Exactly solvable pieces for the spin-1 Heisenberg model on the simplex-decorated hyperhoneycomb lattice, J = (1/2, 1, −2/3, 1)

Spins 1 sit on the infinite hyperhoneycomb lattice with every site replaced by a fully connected group of sites, one for each of its bonds. Its 3D cell has twelve sites (A1 to A8, B1 to B4), and B4(0,0,−1) is B4 shifted by (0,0,−1) cells. Each cell's 18 bonds form four symmetry classes:
class 1, J₁ = 1/2: A1–B1, A2–B2, A3–B1, A4–B3, A5–B3, A6–B4, A7–B2, A8–B4 (making three-site paths)
class 2, J₂ = 1: A1–A3, A2–A7, A4–A5, A6–A8 (making dimers)
class 3, J₃ = −2/3: B1–B3, B2–B4(0,0,−1) (making dimers)
class 4, J₄ = 1: A1–A2, A3–A7(0,1,0), A4–A6, A5–A8(−1,0,0) (making dimers)
H = Σ J Sᵢ·Sⱼ counts each bond once, with ħ = 1. Bound the ground-state energy per site, e.

Decimal bounds are rounded outwards (lower ones down, upper ones up). Gaps and percentages come from the printed numbers.

Let cₖ be the mean of ⟨S·S⟩ over class k. The classes have 2/3, 1/3, 1/6 and 1/3 bonds per site, so e = (1/3)c₁ + (1/3)c₂ − (1/9)c₃ + (1/3)c₄. An operator inequality on a small piece, averaged over its symmetry copies, constrains c₁, c₂, c₃ and c₄ in any state. Minimizing e under such constraints gives a lower bound. A piece's sites are numbered as listed, and a sum of spins shares its letter with its quantum number.

Single bonds allow −2 ≤ c₁, c₂, c₃, c₄ ≤ 1, so e ≥ −19/9, with the optimum c = (−2, −2, 1, −2).

Stars.
(a) On the three-arm star {A1, A2, A3, B1}, K = S₂+S₃+S₄ and T = S₁+K give S₁·K = (1/2)T(T+1) − (1/2)K(K+1) − 1, with minimum −4 at (K, T) = (3, 2) (next −3 at (2, 1), then −2 at (1, 0)). Its bonds 1–4 (class 1), 1–3 (class 2) and 1–2 (class 4) give c₁ + c₂ + c₄ ≥ −4, which the last optimum's −6 violates.
By c₃ ≤ 1 and (a), e = (1/9)(−c₃) + (1/3)(c₁ + c₂ + c₄) ≥ −1/9 − 4/3 = −13/9, now at c = (−3/2, −3/2, 1, −1).

Simplices.
(b) On the triangle {A1, A3, B1}, T = S₁+S₂+S₃ gives S₁·S₂ + S₁·S₃ + S₂·S₃ = (1/2)T(T+1) − 3, with minimum −3 at T = 0 (next −2 at 1, then 0 at 2). Its bonds 1–3, 2–3 (class 1) and 1–2 (class 2) give 2c₁ + c₂ ≥ −3, which the last optimum's −9/2 violates.
They gain nothing, as c = (−1, −1, 1, −2) has the same energy and satisfies the earlier ones and the one inequality kept for these pieces.

Pieces with weighted inner bonds.
(c) On the tailed triangle {A1, A2, A3, B1}, K = S₃+S₄, L = S₂+K and T = S₁+L give 2S₁·L + S₃·S₄ = T(T+1) − L(L+1) + (1/2)K(K+1) − 4, with minimum −7 at (K, L, T) = (1, 2, 1) and (2, 3, 2) (next −6 at (0, 1, 0)). Its bonds 1–4, 3–4 (class 1), 1–3 (class 2) and 1–2 (class 4), counted with their weights, give 3c₁ + 2c₂ + 2c₄ ≥ −7, which the last optimum's −9 violates.
The new optimum also rests on a piece of an earlier kind.
(d) On the two-arm star {A1, A2, A3}, K = S₂+S₃ and T = S₁+K give S₁·K = (1/2)T(T+1) − (1/2)K(K+1) − 1, with minimum −3 at (K, T) = (2, 1) (next −2 at (1, 0), then −1 at (1, 1) and (2, 2)). Its bonds 1–3 (class 2) and 1–2 (class 4) give c₂ + c₄ ≥ −3, which the last optimum's −3 just meets.
By c₃ ≤ 1, (d) and (c), e = (1/9)(−c₃) + (1/9)(c₂ + c₄) + (1/9)(3c₁ + 2c₂ + 2c₄) ≥ −1/9 − 1/3 − 7/9 = −11/9, now at c = (−1/3, −5/3, 1, −4/3).

Trial states give upper bounds.
Point the spins in a plane, with A1 at 0°, A2 at 180°, A3 at 210°, A4 at 0°, A5 at 210°, A6 at 180°, A7 at 30°, A8 at 30°, B1 at 105°, B2 at 285°, B3 at 105°, B4 at 285° in every cell. Then c₁ = cos 105°, c₂ = cos 150°, c₃ = cos 0° and c₄ = cos 180°, so e ≤ −0.8193.
Put A2, A3, A5 and A6 down and A1, A4, A7, A8, B1, B2, B3 and B4 up in every cell. Then 4 of 8, 4 of 4, 0 of 2 and 4 of 4 bonds are antiparallel, so c = (0, −1, 1, −1) and e ≤ −7/9 < −0.7777.
On each antiparallel bond, with i up and j down, now apply exp(−2iθ SˣᵢSʸⱼ), and write s = sin θ, u = cos θ. These gates commute, and a partner of spin S shortens a site's mean spin by u^(2S). Summing 2S over a site's partners gives m = 4 (A1, A4, A7, A8), 6 (A2, A3, A5, A6) and 2 (B1, B2, B3, B4). With g = uᵐ⁻¹, a gated bond's ⟨S·S⟩ is multiplied by gᵢgⱼ + s(gᵢ + gⱼ), and any other's by u^(2S) for each partner that its ends don't share:
  c₁ = (1/2)u² − (1/2)u⁶ − (1/2)su − (1/2)su⁵
  c₂ = −u⁸ − su³ − su⁵
  c₃ = u⁴
  c₄ = −u⁸ − su³ − su⁵
At s = 0.22, c ≈ (−0.1595, −1.2186, 0.9055, −1.2186) and e ≤ −0.9661.
Or isolate the bonds {A1, A3}, {A2, A7}, {A4, A5} and {A6, A8} and the bonds {B1, B3} and {B2, B4(0,0,−1)}, repeated in every cell. Rotation-averaged ground states make all other bonds vanish. So e ≤ (−4 × 2 − 2 × 2/3)/12 = −7/9 < −0.7777.

Each row keeps the pieces above it, except in the last column. Gaps run from the exact fractions above to the −0.9661 of the gated state, relative to its magnitude.
pieces added | inequalities kept for these pieces (the strongest for each left side) | e ≥ | gap | e ≥ from these and single bonds
single bonds | 8 | −2.1112 | 119% | −2.1112
stars | 7 | −1.4445 | 50% | −1.4445
simplices | 1 | −1.4445 | 50% | −1.6112
pieces with weighted inner bonds | 16 | −1.2223 | 27% | −1.3016
The last column also rests on:
  −2c₁ + c₂ ≥ −2, from weights 1 (2–3) and −1 (1–2, 1–3) on the triangle {B1, A1, A3}
  for simplices, e = (1/6)c₂ + (1/9)(−c₃) + (1/3)c₄ + (1/6)(2c₁ + c₂) ≥ −1/3 − 1/9 − 2/3 − 1/2 = −29/18
  for pieces with weighted inner bonds, e = (1/9)(−c₃) + (1/21)c₄ + (1/21)(−2c₁ + c₂) + (1/7)(3c₁ + 2c₂ + 2c₄) ≥ −1/9 − 2/21 − 2/21 − 1 = −82/63
Of the inequalities kept in all rows together, 19 aren't printed above, as no bound in the table needs them.

So −1.2223 ≤ e ≤ −0.9661. The gated state leaves slack 0.0945 in c₃ ≤ 1, 0.5628 in (d) and 1.6471 in (c). Multiplied by 1/9, 1/9 and 1/9, that is 4%, 24% and 71% of the gap of 0.2562 (99% in all, owing to rounding). With e ≤ −0.9661, single bonds and the lettered inequalities force −1.871 ≤ c₁ ≤ 0.436; c₃ ≥ −1.306; c₄ ≤ −0.064.

Varying J₁ alone also uses:
  c₁ + c₄ ≥ −3, from equal weights on the two-arm star {A1, A2, B1}
  4c₁ + c₂ ≥ −5, from weights 2 (1–2, 1–3) and 1 (2–3) on the triangle {B1, A1, A3}
  2c₁ + c₂ + c₄ ≥ −4, from weights 1 (1–2, 1–3, 1–4, 3–4) on the tailed triangle {A1, A2, A3, B1}
The bound is then a broken line:
J₁ | optimal c | e ≥
0 to 3/4 | (−1/3, −1, 1, −2) | −10/9 − (2/9)J₁
3/4 to 1 | (−1, −1, 1, −1) | −7/9 − (2/3)J₁
1 to 2 | (−4/3, 1/3, 1, −5/3) | −5/9 − (8/9)J₁